Foreseeing from small pieces where a 2-RDM bound needs help: one C–N π bond and two lone pairs of oxazole

Oxazole (C₃H₃NO, SMILES c1cocn1, with its heavy atoms numbered from the left). Bond lengths in Å: C4–N 1.29. We keep 6 electrons in 6 localized RHF/6-31G orbitals, and freeze the other 30. Filled in the mean field: 1 = sp(O), 2 = p(O), 3 = π(C4–N). Empty: 4 = π*(C4–N), 5 = outer sp(O), 6 = outer p(O). Outer orbitals lie beyond the valence shells.

H = Σ h_pq E_pq + ½ Σ (pq|rs)(E_pq E_rs − δ_qr E_ps), where E_pq = a_p†a_q + b_p†b_q, and a and b annihilate up and down electrons. Our bounds are for this finite model, defined by these rounded integrals, with h_pq = h_qp, (pq|rs) = (qp|rs) = (rs|pq) and all others zero. Repulsion integrals under 6 were replaced by their mean field. All energies are in millihartree.
h11 = −3434, h22 = −3086, h33 = −2002, h44 = −1853, h55 = −1602, h66 = −1527, h15 = 542, h23 = −94, h24 = 294, h26 = 463, h34 = −134, h36 = −34, h46 = −214
(11|11) = 902, (11|22) = 666, (11|33) = 243, (11|44) = 322, (11|55) = 727, (11|66) = 592, (22|22) = 674, (22|33) = 280, (22|44) = 354, (22|55) = 559, (22|66) = 588, (33|33) = 484, (33|44) = 466, (33|55) = 228, (33|66) = 259, (44|44) = 490, (44|55) = 292, (44|66) = 322, (55|55) = 644, (55|66) = 524, (66|66) = 552
(12|12) = 75, (14|14) = 12, (15|15) = 163, (16|16) = 26, (23|23) = 12, (24|24) = 56, (25|25) = 23, (26|26) = 119, (34|34) = 133, (46|46) = 30, (56|56) = 56
(11|15) = −218, (11|23) = 6, (11|24) = −134, (11|26) = −151, (11|34) = 46, (11|36) = 8, (11|46) = 87, (22|15) = −150, (22|23) = 10, (22|24) = −118, (22|26) = −146, (22|34) = 48, (22|36) = 9, (22|46) = 83, (33|15) = −17, (33|24) = 48, (33|26) = −17, (33|34) = −49, (33|46) = −24, (44|15) = −40, (44|23) = 14, (44|24) = 32, (44|26) = −43, (44|36) = −7, (44|46) = −14, (55|15) = −139, (55|23) = 6, (55|24) = −101, (55|26) = −105, (55|34) = 41, (55|36) = 6, (55|46) = 65, (66|15) = −118, (66|23) = 9, (66|24) = −97, (66|26) = −111, (66|34) = 44, (66|36) = 8, (66|46) = 70
(12|14) = −29, (12|16) = −18, (12|25) = −11, (12|45) = 9, (12|56) = 54, (14|16) = 8, (14|25) = 6, (14|56) = −21, (15|24) = 51, (15|26) = 101, (15|46) = −45, (16|25) = 24, (16|45) = −9, (23|24) = 6, (23|34) = 34, (24|26) = 52, (24|46) = −36, (25|45) = −8, (26|46) = −46, (34|36) = −15

We want to raise a lower bound on the energy E of the lowest singlet. In a large molecule, trying every condition would be too slow. Can small pieces of it, as in the method of increments, tell us which to add? The variational 2-RDM (two-electron reduced density matrix) lower bound, or bootstrap, is a semidefinite program. Its unknowns are the one- and two-body moments (expectation values), and it minimizes ⟨H⟩ under conditions that the true state meets. The moments that it finds, the minimizer, need not be those of any state. They can be taken real, and averaged over spin rotations and the changes of orbitals' signs that leave H unchanged. We start with the sum rules ⟨N⟩ = 6, ⟨E_pq N⟩ = 6⟨E_pq⟩ and ⟨S²⟩ = 0, and with ⟨O†O⟩ ≥ 0 for every O that removes two electrons (the P condition), adds two (Q) or moves one (G). At each step we try several further conditions, and keep the cheapest that gains at least half as much as the best.

For orbital 1, say, α1 = a1†a1, β1 = b1†b1, α1′ = 1 − α1, n1 = E11, m1 = 2 − n1, S1 is its spin, and z1 and s1 project on zero and single occupation. A configuration lists the number of electrons in each orbital. The upper bound comes from a truncated configuration-interaction (CI) trial state, here multireference CISD (up to two electrons moved from 222000 or 220200), at −10455.871. Its main configurations, with their weights rounded down, are 222000 96.1%, 220200 2.6%, 112011 0.28%, 022020 0.24%, 202002 0.15%, 112110 0.12%. We build several such states with the help of full CI, which is affordable here, and pick one with a small error. Full CI also guides the search, by showing how much is left to gain. Numbers are computed in floating point unless they are called proved. Proved bounds are rounded outwards. Unproved energies and gains can be off by 1 in their last digit, as we round them so that they add up. Working uses the printed numbers, an expectation value given without working uses the unrounded moments, and a 0 may be a small number rounded.

We group each empty orbital with the filled one with which it has the largest exchange integral (pq|pq), which gives {1,5}, {2,6} and {3,4}. A piece is a few of these groups, with the other orbitals frozen at their mean-field occupations. P, Q and G are exact for two electrons or two holes, so the error starts with pairs of groups. We compare them with the lowest singlet of each such piece that has two to four empty orbitals.
piece | filled orbitals | largest integral that excites both | gap
{1,2,5,6} | sp(O) and p(O) | (15|26) = 101 | 0.198
{1,3,4,5} | sp(O) and π(C4–N) | none | 0.137
{2,3,4,6} | p(O) and π(C4–N) | none | 0.084
If these errors simply added, the whole bound's would be 0.419.

Step 1. P, Q and G give −10457.225, which leaves a gap of 1.354. We show a few of the moments, rounded, in units of 10⁻⁵. We mostly pick ones that differ a lot from the trial state's, or that a test below depends on.
moment | meaning | trial state | minimizer
z3 | π(C4–N) empty | 2662 | 2712
m1m3 | holes in sp(O) times holes in π(C4–N) | 53 | 670
m3n4 | holes in π(C4–N) times electrons in π*(C4–N) | 10689 | 10955
m3n5 | holes in π(C4–N) times electrons in outer sp(O) | 53 | 798
m3n6 | holes in π(C4–N) times electrons in outer p(O) | 106 | 272
S3·S5 | spin correlation of π(C4–N) and outer sp(O) | 0 | 50
E61E52 | electrons from sp(O) to outer p(O) and from p(O) to outer sp(O) | 2084 | 1435
Against the trial state, the minimizer changes the terms of H that move no electrons by +2.57. Among the others, it saves most on moving two electrons from sp(O) and p(O) to outer sp(O) and outer p(O) (−1.53), then a pair from p(O) to π*(C4–N) (−1.35), then a pair from p(O) to outer p(O) (−0.46).
With K = n4 + n5 + n6 electrons excited, ⟨K(K − 1)⟩/⟨K⟩ would be 1 for double excitations alone. It is 1.02 in the trial state and 1.28 in the minimizer, whose excitations come in larger bunches.

To find the numbered tests, we scan thousands of simple inequalities at the minimizer, and pick a few that it breaks, favouring short ones with a large estimated gain.

(1) X = α4 + α6 − α3′ takes integer values, so X(X − 1) ≥ 0.
⟨½X(X − 1)⟩ = ⟨α3′ − α3′α4 − α3′α6 + α4α6⟩ = 2768 − 2753 − 83 + 46 = −22, which is impossible. The trial state gives 0.1.

(2) The spin of outer sp(O) can couple to π(C4–N) only while that holds one electron, and S3·S5 is −¾ in a singlet and ¼ in a triplet. So S3·S5 ≤ ¼ s3.
⟨¼ s3 − S3·S5⟩ = ¼(113) − 50 = −21.75, which is impossible. The trial state gives 20.

Erdahl's T1 condition is ⟨O†O + OO†⟩ ≥ 0 for any sum O of products of three annihilators. The three-body terms cancel. T2 is like T1, but for products of a creator followed by two annihilators. Braces limit O to some orbitals. Doublet or quartet limits O to that spin. We can ask that a few orbitals have a positive reduced density matrix, with only the electron numbers and spins that the other orbitals can complete. Its higher moments are new unknowns, shared with any other condition on those orbitals.
A condition's cost is its number of Lagrange multipliers: one for an equation or inequality, and r(r + 1)/2 for each spin block with r rows, which makes 2034 for P, Q and G. Its gain is the rise in the bound when we add it and solve again. Its gain in its piece is defined in the same way, for the piece made of its own orbitals, with the conditions kept so far that lie there.
condition | cost | gain in its piece | gain
T1 on {1,3,4,5} | 220 | 0.126 | 0.033
T1 on {2,3,4,6} | 220 | 0.084 | 0.351
quartet T2 on {1,2,5,6} | 300 | 0.128 | 0.101
quartet T2 on {1,3,4,5} | 300 | 0.126 | 0.022
density matrix of {1,2,5,6} | 860 | 0.198 | 0.340
density matrix of {2,3,4,6} | 860 | 0.084 | 0.440
We keep T1 on {2,3,4,6}, and the gap falls to 1.003.

Step 2. The unit is now 10⁻⁴.
moment | meaning | trial state | minimizer
m1m2 | holes in sp(O) times holes in p(O) | 43 | 53
m1m3 | holes in sp(O) times holes in π(C4–N) | 5 | 38
m1n5 | holes in sp(O) times electrons in outer sp(O) | 143 | 157
m3n5 | holes in π(C4–N) times electrons in outer sp(O) | 5 | 39
E61E52 | electrons from sp(O) to outer p(O) and from p(O) to outer sp(O) | 208 | 145

The negative eigenvalues of the whole T1 matrix, over spin orbitals, add up to −128 in those units, with most weight on products of the orbitals 126 (14%), 345 (14%), 156 (7%) and 155 (6%). Those of T2 add up to −569, led by 5†26 (6%), 1†34 (5%), 2†15 (5%) and 4†15 (3%).

(3) This tests the amplitude for moving a pair from sp(O) to p(O) with the T2 operators u = b2†a1a5 and v = b1†a2a5, writing (u,v) for ⟨u†v + vu†⟩.
(u,u) = ⟨α1β2′α5 + α1′β2α5′⟩ = ⟨α1′ − α1′β2′ − α1′α5 + β2′α5⟩ = 51 − 17 − 49 + 16 = 1
(v,v) = ⟨β1′α2α5 + β1α2′α5′⟩ = ⟨α2′ − β1′α2′ + β1′α5 − α2′α5⟩ = 68 − 17 + 29 − 10 = 70
(u,v) = ⟨−a2†b2†b1a1⟩ = −15
For O = 6u + v, (O,O) = 36(1) + 70 + 12(−15) = −74, which is impossible. The trial state gives 2.9.

T2′ extends T2 by letting each of its two squares add its own single annihilators, on any of the same orbitals, to O.
condition | cost | gain in its piece | gain
T1 on {1,3,4,5} | 220 | 0.126 | 0.009
density matrix of {1,2,5,6} | 860 | 0.198 | 0.243
density matrix of {1,3,4,5} | 860 | 0.137 | 0.072
density matrix of {2,3,4,6} | 860 | 0.000 | 0.089
T2′ on {1,2,5,6} | 2928 | 0.190 | 0.135
T2′ on {2,3,4,6} | 2928 | 0.000 | 0.050
We keep the density matrix of {1,2,5,6}, and the gap falls to 0.760.

Step 3.
moment | meaning | trial state | minimizer
z3 | π(C4–N) empty | 266 | 268
m1m3 | holes in sp(O) times holes in π(C4–N) | 5 | 39
m3n5 | holes in π(C4–N) times electrons in outer sp(O) | 5 | 38
S1·S3 | spin correlation of sp(O) and π(C4–N) | 0 | −3
E61E52 | electrons from sp(O) to outer p(O) and from p(O) to outer sp(O) | 208 | 180

(4) This tests the amplitude for moving an electron from π(C4–N) to π*(C4–N) with the T2 operators u = b3†a1a3, v = b3†a1a2 and w = b3†a1a4.
(u,u) = ⟨α1α3β3′ + α1′α3′β3⟩ = ⟨β3′ + α1′α3′ − α1′β3′ − α3′β3′⟩ = 273 + 9 − 11 − 268 = 3
(v,v) = ⟨α1α2β3′ + α1′α2′β3⟩ = ⟨β3′ + α1′α2′ − α1′β3′ − α2′β3′⟩ = 273 + 7 − 11 − 5 = 264
(w,w) = ⟨α1β3′α4 + α1′β3α4′⟩ = ⟨α1′ − α1′β3′ − α1′α4 + β3′α4⟩ = 51 − 11 − 12 + 269 = 297
(u,v) = ⟨−a3†a2α1′ + a3†a2β3′⟩ = −0 + 19 = 19
(u,w) = ⟨−a4†a3α1′ + a4†a3β3′⟩ = −3 + (−28) = −31
(v,w) = ⟨−a4†a2α1′ + a4†a2β3′⟩ = −(−2) + 3 = 5
For O = 11u − v + w, (O,O) = 121(3) + 264 + 297 − 22(19) + 22(−31) − 2(5) = −186, which is impossible. The trial state gives 86.

condition | cost | gain in its piece | gain
T1 on {1,2,5,6} | 220 | 0.000 | 0.000
quartet T2 on {1,3,4,5} | 300 | 0.126 | 0.003
quartet T2 on {2,3,4,6} | 300 | 0.000 | 0.043
T2′ on {1,2,5,6} | 2928 | 0.000 | 0.000
T2′ on {1,3,4,5} | 2928 | 0.137 | 0.005
T2′ on {2,3,4,6} | 2928 | 0.000 | 0.077
The last addition has cut the gain of T2′ on {1,2,5,6} from 0.135 to 0.000. We keep quartet T2 on {2,3,4,6}, and the gap falls to 0.717.

Step 4. The unit is now 10⁻⁵.
moment | meaning | trial state | minimizer
m1m3 | holes in sp(O) times holes in π(C4–N) | 53 | 390
m1n5 | holes in sp(O) times electrons in outer sp(O) | 1429 | 1523
m3n5 | holes in π(C4–N) times electrons in outer sp(O) | 53 | 396
n4n5 | electrons in π*(C4–N) times electrons in outer sp(O) | 182 | 534
E51E62 | electrons from sp(O) to outer sp(O) and from p(O) to outer p(O) | −10235 | −10489
Against the trial state, the minimizer changes the terms of H that move no electrons by +1.74. Among the others, it saves most on moving two electrons from sp(O) and p(O) to outer sp(O) and outer p(O) (−0.60), then a pair from sp(O) to outer sp(O) (−0.47), then two electrons from sp(O) and p(O) to π*(C4–N) and outer sp(O) (−0.35).

The negative eigenvalues of T1 add up to −519, led by 345 (17%), 126 (10%), 156 (8%) and 246 (7%). Those of T2 add up to −3034, led by 1†34 (4%), 5†15 (4%), 4†25 (3%) and 4†45 (3%).

(5) This tests the amplitude for moving two electrons from sp(O) and outer sp(O) to p(O) and outer p(O) with the T2 operators u = b6†a1a5, v = b4†a1a5 and w = b5†a2a5.
(u,u) = ⟨α1α5β6′ + α1′α5′β6⟩ = ⟨α5 − α1′α5 + α1′β6 − α5β6⟩ = 17
(v,v) = ⟨α1β4′α5 + α1′β4α5′⟩ = ⟨α5 + α1′β4 − α1′α5 − β4α5⟩ = 22
(w,w) = ⟨α2α5β5′ + α2′α5′β5⟩ = ⟨α5 − α2′α5 + α2′β5 − α5β5⟩ = 293
(u,v) = ⟨b6†b4α1′ − b6†b4α5⟩ = −4
(u,w) = ⟨−a2†b6†b5a1⟩ = 58
(v,w) = ⟨−a1†b5†b4a2⟩ = 50
For O = 3u + 2v − w, (O,O) = 9(17) + 4(22) + 293 + 12(−4) − 6(58) − 4(50) = −62, which is impossible. The trial state gives 17.4.

condition | cost | gain in its piece | gain
quartet T2 on {1,3,4,5} | 300 | 0.126 | 0.004
density matrix of {1,3,4,5} | 860 | 0.137 | 0.025
T2′ on {1,2,5,6} | 2928 | 0.000 | 0.000
T2′ on {2,3,4,6} | 2928 | 0.000 | 0.034
We keep the density matrix of {1,3,4,5}, and the gap falls to 0.692.

In one more step we solve with 4 conditions, but the one that we would keep narrows the gap by only 5%. We stop without it.

At one of the four steps, a condition with the largest gain in its piece also gained most in the whole. These four additions cost 2240. Leaving out each addition in turn would lose 0.033, 0.216, 0.040 and 0.025. For comparison, P, Q and G would leave 0.557 with all of T1 at a cost of 2695, or 0.333 with all of T2′ at a cost of 30201.

For the conditions that we kept, the Lagrange multipliers write H as a constant plus terms with nonnegative expectation values (a sum-of-squares certificate, too long to print). Rounding them and the trial state, checking in exact arithmetic and rounding the result outwards proves −10456.564 ≤ E ≤ −10455.871.
Evaluating the certificate in the trial state shows where the remaining gap is, rounded so as to add up: 0.037 in P, 0.042 in Q, 0.444 in G, 0.015 in T1 on {2,3,4,6}, 0.039 in the density matrix of {1,2,5,6}, 0.087 in quartet T2 on {2,3,4,6} and 0.028 in the density matrix of {1,3,4,5}. Full CI gives −10456.169, so 0.298 of the gap is the trial state's own error.